Building the Kantorovich potential of four electrons on 10 sites of a Lieb lattice

A finite lattice model has four electrons, at most one per site. The sites are A (2,0), B (1,1), C (2,1), D (3,1), E (2,2), F (0,3), G (1,3), H (2,3), J (3,3), K (2,4):

      A
    B C D
      E
  F G H J
      K

The gate-screened pair energy 100(1/r − 1/√(r² + 16)) is rounded to w = 76, 47, 28, 23, 15, 13, 12, 9, 7 at squared distances r² = 1, 2, 4, 5, 8, 9, 10, 13, 16. The mean occupations are ρ = A 0.55, B 0.25, C 0.25, D 0.3, E 0.2, F 0.55, G 0.55, H 0.55, J 0.5, K 0.3. A plan is a mixture of configurations (lists of occupied sites) with these means, and V is the least mean repulsion of any plan. No quantum state with these occupations has less.

The pair energies are
   B  C  D  E  F  G  H  J  K
A 47 76 47 28  9 12 13 12  7
B    76 28 47 23 28 23 15 12
C       76 76 15 23 28 23 13
D          47  9 15 23 28 12
E             23 47 76 47 28
F                76 28 13 23
G                   76 28 47
H                      76 76
J                         47

Given any potential u on the sites, call a configuration's repulsion minus its sum of u its net energy. If c is the lowest of the 210 net energies, averaging gives V ≥ c + Σ u_i ρ_i. Start from the Hartree potential Σ_{j≠i} w_ij ρ_j, rounded: u = A 77, B 114, C 151, D 105, E 172, F 92, G 145, H 160, J 112, K 123. The lowest is CEFK, with c = 178 − 151 − 172 − 92 − 123 = −360, so V ≥ −360 + 485.75 = 125.75.

If every lowest configuration has at most k electrons in a set S, but ρ(S) > k, raising u on S by δ gains δ(ρ(S) − k), until a fuller configuration ties. Each step scans many sets for an S with a large gain. It lists the configurations that are lowest, then one that ties with them soonest and its present net energy. A site written twice counts double, and is raised by 2δ.
1. S = ADFGHJ has ρ = 3 but gets 1 from CEFK. CGJK has 2 there, at 181 − 151 − 145 − 112 − 123 = −350, so δ = 10. Now u = (87, 114, 151, 115, 172, 102, 155, 170, 122, 123), c = −370, V ≥ 145.75.
2. S = ABFGHJK has ρ = 3.25 but gets at most 3 from CEFK, CGJK, DEFK. BGJK has 4 there, at 177 − 114 − 155 − 122 − 123 = −337, so δ = 33. Now u = (120, 147, 151, 115, 172, 135, 188, 203, 155, 156), c = −469, V ≥ 154.
3. S = ACDFG has ρ = 2.2 but gets at most 2 from BGJK, CGJK. CFGJ has 3 there, at 178 − 151 − 135 − 188 − 155 = −451, so δ = 18. Now u = (138, 147, 169, 133, 172, 153, 206, 203, 155, 156), c = −505, V ≥ 157.6.
4. S = ACDEHJ has ρ = 2.35 but gets 2 from CFGJ, CGJK. ADFH has 3 there, at 129 − 138 − 133 − 153 − 203 = −498, so δ = 7. Now u = (145, 147, 176, 140, 179, 153, 206, 210, 162, 156), c = −519, V ≥ 160.05.
5. S = BEFGHK has ρ = 2.4 but gets 2 from ADFH, AFHJ, CFGJ, CGJK. AEGK has 3 there, at 169 − 145 − 179 − 206 − 156 = −517, so δ = 2. Now u = (145, 149, 176, 140, 181, 155, 208, 212, 162, 158), c = −523, V ≥ 160.85.
6. S = GH has ρ = 1.1 but gets 1 from ADFH, AEGK, AFHJ, CFGJ, CGJK. ADGH has 2 there, at 186 − 145 − 140 − 208 − 212 = −519, so δ = 4. Now u = (145, 149, 176, 140, 181, 155, 212, 216, 162, 158), c = −527, V ≥ 161.25.
7. S = B has ρ = 0.25 but gets none from ADFH, ADGH, AEGK, AFHJ, CFGJ, CGJK. ABGJ has 1 there, at 142 − 145 − 149 − 212 − 162 = −526, so δ = 1. Now u = (145, 150, 176, 140, 181, 155, 212, 216, 162, 158), c = −527, V ≥ 161.5.
8. S = ABCCEH has ρ = 2.05 but gets 2 from ABGJ, ADFH, ADGH, AEGK, AFHJ, BDFH, CFGJ, CGJK. CFHJ has 3 there, at 183 − 176 − 155 − 216 − 162 = −526, so δ = 1. Now u = (146, 151, 178, 140, 182, 155, 212, 217, 162, 158), c = −529, V ≥ 161.55.

The lowest configurations can now be mixed into ρ, and such a plan attains the bound:
probability | configuration | repulsion | sum of u
0.2 | AEGK | 28 + 12 + 7 + 47 + 28 + 47 = 169 | 698
0.2 | AFHJ | 9 + 13 + 12 + 28 + 13 + 76 = 151 | 680
0.2 | BDFH | 28 + 23 + 23 + 9 + 23 + 28 = 134 | 663
0.1 | ADGH | 47 + 12 + 13 + 15 + 23 + 76 = 186 | 715
0.1 | CFGJ | 15 + 23 + 23 + 76 + 13 + 28 = 178 | 707
0.1 | CGJK | 23 + 23 + 13 + 28 + 47 + 47 = 181 | 710
0.05 | ABGJ | 47 + 12 + 12 + 28 + 15 + 28 = 142 | 671
0.05 | CFHJ | 15 + 28 + 23 + 28 + 13 + 76 = 183 | 712
Hence V = 0.2·169 + 0.2·151 + 0.2·134 + 0.1·186 + 0.1·178 + 0.1·181 + 0.05·142 + 0.05·183 = 161.55, which is 81.57 below the mean field, Σ_{i<j} w_ij ρ_i ρ_j ≈ 243.12. Relative to that 81.57, the gap was 44% initially, 9.3% after step 2, 1.8% after step 4, 0.37% after step 6 and 0.061% after step 7.

Since c doesn't depend on ρ, the same u is a tangent bound for every other density:
charge moved | tangent bound | exact | an optimal plan
0.1 from C to F | 161.55 − 0.1·23 = 159.25 | 161.35 | 0.25 AFHJ + 0.2 AEGK + 0.2 BDFH + 0.1 AFGJ + 0.1 CGJK + 0.05 BDGH + 0.05 CFGJ + 0.05 DFGH
0.1 from F to G | 161.55 + 0.1·57 = 167.25 | 167.45 | 0.2 AEGK + 0.2 AFHJ + 0.1 ADGH + 0.1 BDFH + 0.1 BDGH + 0.1 CFGJ + 0.1 CGJK + 0.05 ABGJ + 0.05 CFHJ
0.2 from E to D | 161.55 − 0.2·42 = 153.15 | 153.75 | 0.25 CGJK + 0.2 ADFH + 0.2 BDFH + 0.1 ADGH + 0.1 AFGJ + 0.05 ABGJ + 0.05 AFHJ + 0.05 AGJK
0.4 from G to D | 161.55 − 0.4·72 = 132.75 | 152.3 | 0.3 ADFH + 0.2 AEJK + 0.15 CDFH + 0.1 BDGJ + 0.1 BDJK + 0.05 ACGJ + 0.05 BDFH + 0.05 CFHJ